Casimir bounds for Mn₁₂ as a 12-site fragment of the triangular lattice

Sites 1…8 are Mn²⁺ (s = 5/2); sites 9, 10, 11, 12 are Mn³⁺ (s = 2). H = Σ J Sᵢ·Sⱼ over 14 bonds (model values, cm⁻¹):
J = 10 on 9–11, 10–12
J = 4 on 1–2, 3–6, 4–7, 5–6, 6–7, 7–8
J = −4 on 5–9, 8–10
J = 2 on 1–3, 2–4, 3–5, 4–8
Bound E₀, the lowest of its 1.0×10⁹ energies, by splitting H into solvable pieces.

Bounds, including those in the coupled state's steps, are rounded outwards (lower ones down, upper ones up). Gaps, the slack and its shares come from the printed numbers.

If H is a sum of pieces, E₀ is at least the sum of their lowest eigenvalues. S(A) sums the spins on the sites A, so S(A)² = Σ s(s+1) + 2Σ Sᵢ·Sⱼ. Two such spins of sizes a and b, coupled to c (written a ⊗ b → c), have S(A)·S(B) = [c(c+1) − a(a+1) − b(b+1)]/2. Images are under (1 2)(3 4)(5 8)(6 7)(9 10)(11 12).

Minimizing each bond, E₀ ≥ −6×4×(5/2)×(5/2 + 1) − 4×2×(5/2)×(5/2 + 1) − 2×4×2×(5/2) − 2×10×2×(2 + 1) = −440. That would need S₃·S(1,5,6) = −3×8.75 = −26.25, below its minimum −21.25.

A star is a site with some of its neighbours. A linear program shares the couplings among stars:
  2 S₆·S(3,5,7) ≥ −2×(5/2)×(15/2 + 1) = −42.5; likewise S₇·S(4,6,8)
  2 S₁·S(2,3) ≥ −2×(5/2)×(5 + 1) = −30; likewise S₂·S(1,4)
  S₃·S(5,6) ≥ −(5/2)×(5 + 1) = −15; likewise S₄·S(7,8)
  S₅·S(3,6) ≥ −(5/2)×(5 + 1) = −15; likewise S₈·S(4,7)
  S₆·S(3,5) ≥ −(5/2)×(5 + 1) = −15; likewise S₇·S(4,8)
  −4 S₅·S₉ ≥ −4×(5/2)×2 = −20; likewise S₈·S₁₀
  10 S₉·S₁₁ ≥ −10×2×(2 + 1) = −60; likewise S₁₀·S₁₂
Pairs in several pieces get their full J: 2×2 = 4 on 1–2, 6–7; 2×1 = 2 on 3–5; 2 + 2×1 = 4 on 3–6, 5–6 (and pairs equivalent by symmetry). So E₀ ≥ −2×42.5 − 2×30 − 2×15 − 2×15 − 2×15 − 2×20 − 2×60 = −395. No weights do better: ⟨Sᵢ·Sⱼ⟩ = −8.75 on 1–2; −6.25 on 1–3, 2–4, 6–7; −7.5 on 3–5, 3–6, 4–7, 4–8, 5–6, 7–8; 5 on 5–9, 8–10; −6 on 9–11, 10–12 obeys all such inequalities at this energy. But it makes S(3,5,6)² = 26.25 + 2×(−3×7.5) = −18.75, below its minimum 0.75.

Adding triangles:
  2 S₆·S(3,5,7) ≥ −2×(5/2)×(15/2 + 1) = −42.5; likewise S₇·S(4,6,8)
  2 S₁·S(2,3) ≥ −2×(5/2)×(5 + 1) = −30; likewise S₂·S(1,4)
  S(3,5,6)² ≥ (1/2)×(3/2) = 0.75; likewise S(4,7,8)²
  −4 S₅·S₉ ≥ −4×(5/2)×2 = −20; likewise S₈·S₁₀
  10 S₉·S₁₁ ≥ −10×2×(2 + 1) = −60; likewise S₁₀·S₁₂
Pairs in several pieces get their full J: 2×2 = 4 on 1–2, 3–6, 5–6, 6–7 (and pairs equivalent by symmetry). Subtract the squares' s(s+1) terms, 6×8.75 = 52.5. So E₀ ≥ −2×42.5 − 2×30 + 2×0.75 − 2×20 − 2×60 − 52.5 = −356.

S(A)², S(B)² and S(A)·S(B) commute, so mixed pieces are solvable too, bonded or not:
  3 S₆·S(3,5,7) + 0.5 S(3,5,7)² is least at 5/2 ⊗ 15/2 → 5: 3×(−21.25) + 0.5×63.75 = −31.875 [2 images]
  −S₆·S(4,7,8) + 0.5 S(4,7,8)² is least at 5/2 ⊗ 5/2 → 5: −6.25 + 0.5×8.75 = −1.875 [2 images]
  2 S₁·S(2,3) ≥ −2×(5/2)×(5 + 1) = −30; likewise S₂·S(1,4)
  −4 S₅·S₉ ≥ −4×(5/2)×2 = −20; likewise S₈·S₁₀
  10 S₉·S₁₁ ≥ −10×2×(2 + 1) = −60; likewise S₁₀·S₁₂
Pairs in several pieces get their full J: 2×2 = 4 on 1–2; 2×1 = 2 on 3–5; 3 + 1 = 4 on 3–6, 5–6; 1 − 1 = 0 on 3–7, 5–7; 2×3 − 2×1 = 4 on 6–7 (and pairs equivalent by symmetry). Subtract the squares' s(s+1) terms, 6×8.75 = 52.5. So E₀ ≥ −2×31.875 − 2×1.875 − 2×30 − 2×20 − 2×60 − 52.5 = −340.

Any state's mean energy bounds E₀ from above. A collinear state with 2, 3, 5, 7, 9, 12 down frustrates 3–5, 4–8 and gives −2×40 − 6×25 − 2×20 − 2×12.5 + 2×12.5 = −270. In a coupled state Sᵢ acts as gᵢS(A) (projection theorem), with g = 1 at first. Joining A to B adds the energy K times the product S(A)·S(B), where K = Σ J gᵢgⱼ over the bonds between them:
  Align S(1,4) to 5: g = 1/2.
  Align S(3,7) to 5: g = 1/2.
  Align S(5,9) to 9/2: g = 4/9 for s = 2 and 5/9 for s = 5/2, inner bonds −4×5 = −20.
  Align S(8,10) to 9/2: g = 4/9 for s = 2 and 5/9 for s = 5/2, inner bonds −4×5 = −20.
  S(8,10) with S₁₂, 9/2 ⊗ 2 → 5/2: product (8.75 − 24.75 − 6)/2 = −11, K = 10×(4/9) = 40/9, energy −440/9; g scales by (24.75 − 11)/8.75 = 11/7 and −4/7.
  S(5,9) with S₁₁, 9/2 ⊗ 2 → 5/2: product (8.75 − 24.75 − 6)/2 = −11, K = 10×(4/9) = 40/9, energy −440/9; g scales by (24.75 − 11)/8.75 = 11/7 and −4/7.
  S(1,4) with S₂, 5 ⊗ 5/2 → 5/2: product (8.75 − 30 − 8.75)/2 = −15, K = 4×(1/2) + 2×(1/2) = 3, energy −45; g scales by (30 − 15)/8.75 = 12/7 and −5/7.
  S₆ with S(8,10,12), 5/2 ⊗ 5/2 → 5: product (30 − 8.75 − 8.75)/2 = 6.25, K = 0, energy 0; g scales by 1/2 and 1/2.
  S(1,2,4) with S(6,8,10,12), 5/2 ⊗ 5 → 15/2: product (63.75 − 8.75 − 30)/2 = 12.5, K = 2×(55/126)×(6/7) = 110/147, energy 1375/147; g scales by (8.75 + 12.5)/63.75 = 1/3 and 2/3.
  S(3,7) with S(5,9,11), 5 ⊗ 5/2 → 15/2: product (63.75 − 30 − 8.75)/2 = 12.5, K = 2×(1/2)×(55/63) = 55/63, energy 1375/126; g scales by (30 + 12.5)/63.75 = 2/3 and 1/3.
  S(1,2,4,6,8,10,12) with S(3,5,7,9,11), 15/2 ⊗ 15/2 → 0: product (0 − 63.75 − 63.75)/2 = −63.75, K = 2×(2/7)×(1/3) + 4×(2/7)×(1/3) + 2×4×(1/3)×(1/3) + 2×4×(55/189)×(1/3) = 1268/567, energy < −142.56.
So E₀ ≤ −2×20 − 2×440/9 − 45 + 1375/147 + 1375/126 − 142.56 < −305.07, with S = 0.

method | certified E₀ | relative gap to −320.67
14 bonds | ≥ −440.00 | 37%
+ 28 stars | ≥ −395.00 | 23%
+ 2 triangles | ≥ −356.00 | 11%
10 pieces as above | ≥ −340.00 | 6.0%
SDP, ⟨O†O⟩ ≥ 0 for O linear in the spins (36 moments, <0.1 s) | ≥ −387.97 | 21%
SDP, O quadratic (1167 moments, 2 s) | ≥ −321.95 | 0.40%
collinear | ≤ −270.00 | 16%
coupled | ≤ −305.07 | 4.9%
matrix-product state (80 multiplets kept, S = 0, 2 s) | ≤ −320.67 | 0

Uncertified ⟨Sᵢ·Sⱼ⟩, averaged over images, in the matrix-product state (coupled state in brackets): −7.67 (−7.50) on 1–2, −7.06 (−6.79) on 1–3, 5.21 (5.07) on 3–5, −6.85 (−6.58) on 3–6, −6.97 (−6.18) on 5–6, 4.30 (5.00) on 5–9, −6.53 (−7.08) on 6–7, −5.57 (−4.89) on 9–11. The last split's slack, −320.67 + 340 = 19.33, divides among its pieces by how far their means in that state (from unrounded correlations) exceed their minima:
piece | mean | minimum | share with images
10 S₉·S₁₁ | −55.74 | −60 | 44%
−4 S₅·S₉ | −17.2 | −20 | 29%
−S₆·S(4,7,8) + 0.5 S(4,7,8)² | −0.42 | −1.875 | 15%
3 S₆·S(3,5,7) + 0.5 S(3,5,7)² | −31.27 | −31.875 | 6%
2 S₁·S(2,3) | −29.45 | −30 | 6%